Cutting an eight-site piece of the triangular lattice into fragments: lower bounds in the Hubbard model

The sites, with one orbital each, lie on a triangular grid:

 1   2   3
   4   5   6
         7   8

The 13 nearest-neighbour bonds are 1–2–3, 4–5–6–7–8, 1–4, 2–4, 2–5, 3–5, 3–6, 5–7 and 6–8. The Hamiltonian is H = −t Σ hᵢⱼ + Σ εᵢnᵢ + U Σ nᵢ↑nᵢ↓, where hᵢⱼ = Σσ (c†ᵢσ cⱼσ + h.c.) hops along a bond. Here t = −1 and U = 4, so energies are in units of |t|. The site energy εᵢ is 1 on sites 2 and 6, and 0 elsewhere.

We bound E₀, the lowest energy of this finite lattice model with eight electrons, using interacting pieces of at most six sites.

Bounds are rounded outwards (lower ones down, upper ones up), unless marked “about”. Gaps and percentages come from the printed numbers.

From above, the best determinant found, which breaks spin symmetry with |n↑ − n↓| up to 0.80, gives −2.497 and a Lanczos vector of spin 0 over 4900 determinants gives E₀ ≤ −3.456, with a hopping energy of −9.23. For a lower bound, put xᵢ = nᵢ − 1 and qᵢ = xᵢ²/2. Since Σxᵢ = 0, the on-site terms equal 4Σqᵢ + x₂ + x₆ + 2, and any multiple μΣxᵢ can be subtracted. If H is cut into pieces, E₀ is at least the sum of their lowest eigenvalues, each taken over all electron numbers N and spins S (Anderson's bound).

Start with the stars (a site and its neighbours). A piece that lies inside a larger one is dropped. Each term is shared equally among those of the three pieces that contain it. Here μ = 0, which leaves a constant of 2. Like pieces share a row.

piece | how many | N, S | energy ≥
h₁₂ + h₁₄ + (1/2)(h₂₃ + h₂₄ + h₂₅ + h₄₅) + (1/3)h₃₅ + 4q₁ + 2(q₂ + q₄) + (4/3)(q₃ + q₅) + (1/2)x₂ | 2 | 5, 1/2 | −2.305
(1/2)(h₂₃ + h₂₄ + h₂₅ + h₃₆ + h₄₅ + h₅₆ + h₅₇ + h₆₇) + (1/3)h₃₅ + 2(q₂ + q₄ + q₆ + q₇) + (4/3)(q₃ + q₅) + (1/2)(x₂ + x₆) | 1 | 6, 0 | −2.207

So E₀ ≥ 2 − 2×2.305 − 2.207 = −4.817. The pieces' ground states disagree: ⟨h₃₅⟩ is −0.79 in {1, 2, 3, 4, 5} but −0.03 in {2, 3, 4, 5, 6, 7} (the symmetry-averaged trial state has −0.72), and ⟨q₅⟩ is 0.088 in {1, 2, 3, 4, 5} but 0.180 in {2, 3, 4, 5, 6, 7} (the trial state has 0.153). Moving a little of a term to the piece where it contributes the higher energy raises the sum.

The next table tunes the shares, then adds a free-electron piece that spans the whole graph (its minimum is −Σ|one-electron levels|), and then lets overlapping pieces trade terms Sᵢ·Sⱼ, xᵢxⱼ and longer hops that cancel in the sum. Each entry has its own tuned μ.

pieces | how many | sites in each | equal | tuned | free piece | trades | gap/hopping energy | seconds
bonds | 13 | 2 | −17.302 | −17.203 | −8.178 | −8.178 | 51% | 0.9
stars | 3 | 5–6 | −4.815 | −4.035 | −4.035 | −3.933 | 5.2% | 5.3
connected triples | 21 | 3 | −9.666 | −6.470 | −5.976 | −5.874 | 26% | 2.3
triangles | 6 | 3 | −7.631 | −6.766 | −6.072 | −6.057 | 28% | 0.3
connected sets of four | 30 | 4 | −9.140 | −4.722 | −4.722 | −4.507 | 11% | 6.8
fused triangles (joined in pairs where they share a bond) | 5 | 4 | −5.428 | −4.859 | −4.856 | −4.657 | 13% | 0.5

For the stars, the three steps remove 57%, 0% and 8% of the equal shares' gap. Without the free piece, the tuned bonds do worse than simply dropping U, which gives about −9.39.

Here is a whole certificate on the stars, with the shares from the column “trades” rounded. Here μ = −0.14, which leaves a constant of 2. Copies are images under the symmetry (1↔8, 2↔6, 4↔7). A piece's slack is its mean in the symmetry-averaged trial state less its bound.

piece | copies | N, S | energy ≥ | slack
0.98(h₁₂ + h₁₄) + 0.02h₁₃ + 0.01(h₁₅ + h₃₄) + 0.63h₂₃ + 0.93h₂₄ + 0.77h₂₅ + 0.35h₃₅ + 0.86h₄₅ + 4q₁ + 3.46q₂ + 0.83q₃ + 3.71q₄ + 0.98q₅ + 0.14x₁ + 1.05x₂ + 0.04x₃ + 0.19x₄ + 0.05x₅ − 0.41x₂x₃ − 0.05x₂x₄ − 0.45(x₂x₅ + x₃x₄) − 0.53x₃x₅ − 0.42x₄x₅ − 0.19S₂·S₃ + 0.01S₂·S₄ − 0.05S₂·S₅ − 0.15S₃·S₄ − 0.16S₃·S₅ + 0.09S₄·S₅ | 2 | 4, 0 | −2.408 | 0.133
0.34(h₂₃ + h₃₆) + 0.07(h₂₄ + h₆₇) + 0.21(h₂₅ + h₅₆) + 0.04h₂₆ + 0.02(h₂₇ + h₄₆) − 0.01(h₃₄ + h₃₇) + 0.31h₃₅ + 0.14(h₄₅ + h₅₇) + 0.54(q₂ + q₆) + 2.34q₃ + 0.29(q₄ + q₇) + 2.04q₅ + 0.09(x₂ + x₆) + 0.06x₃ − 0.05(x₄ + x₇) + 0.05x₅ + 0.41(x₂x₃ + x₃x₆) + 0.05(x₂x₄ + x₆x₇) + 0.45(x₂x₅ + x₃x₄ + x₃x₇ + x₅x₆) + 1.06x₃x₅ + 0.42(x₄x₅ + x₅x₇) + 0.19(S₂·S₃ + S₃·S₆) − 0.01(S₂·S₄ + S₆·S₇) + 0.05(S₂·S₅ + S₅·S₆) + 0.15(S₃·S₄ + S₃·S₇) + 0.32S₃·S₅ − 0.09(S₄·S₅ + S₅·S₇) | 1 | 4, 0 | −0.931 | 0.191
0.02(h₁₂ + h₁₄ + h₂₅ + h₅₆ + h₆₈ + h₇₈) − 0.02(h₁₃ + h₂₇ + h₃₈ + h₄₆) − 0.01(h₁₅ + h₃₅ + h₅₈) + 0.03(h₂₃ + h₃₆) − 0.04h₂₆ − 0.01x₅ | 1 | free | −0.240 | 0.074

So E₀ ≥ 2 − 2×2.408 − 0.931 − 0.240 = −3.987. The slacks of all copies add up to 0.531, which is this certificate's gap, and 50% of that lies in the piece on {1, 2, 3, 4, 5} and its image. The best entry in the table of all the cuts gives −3.933 ≤ E₀ ≤ −3.456.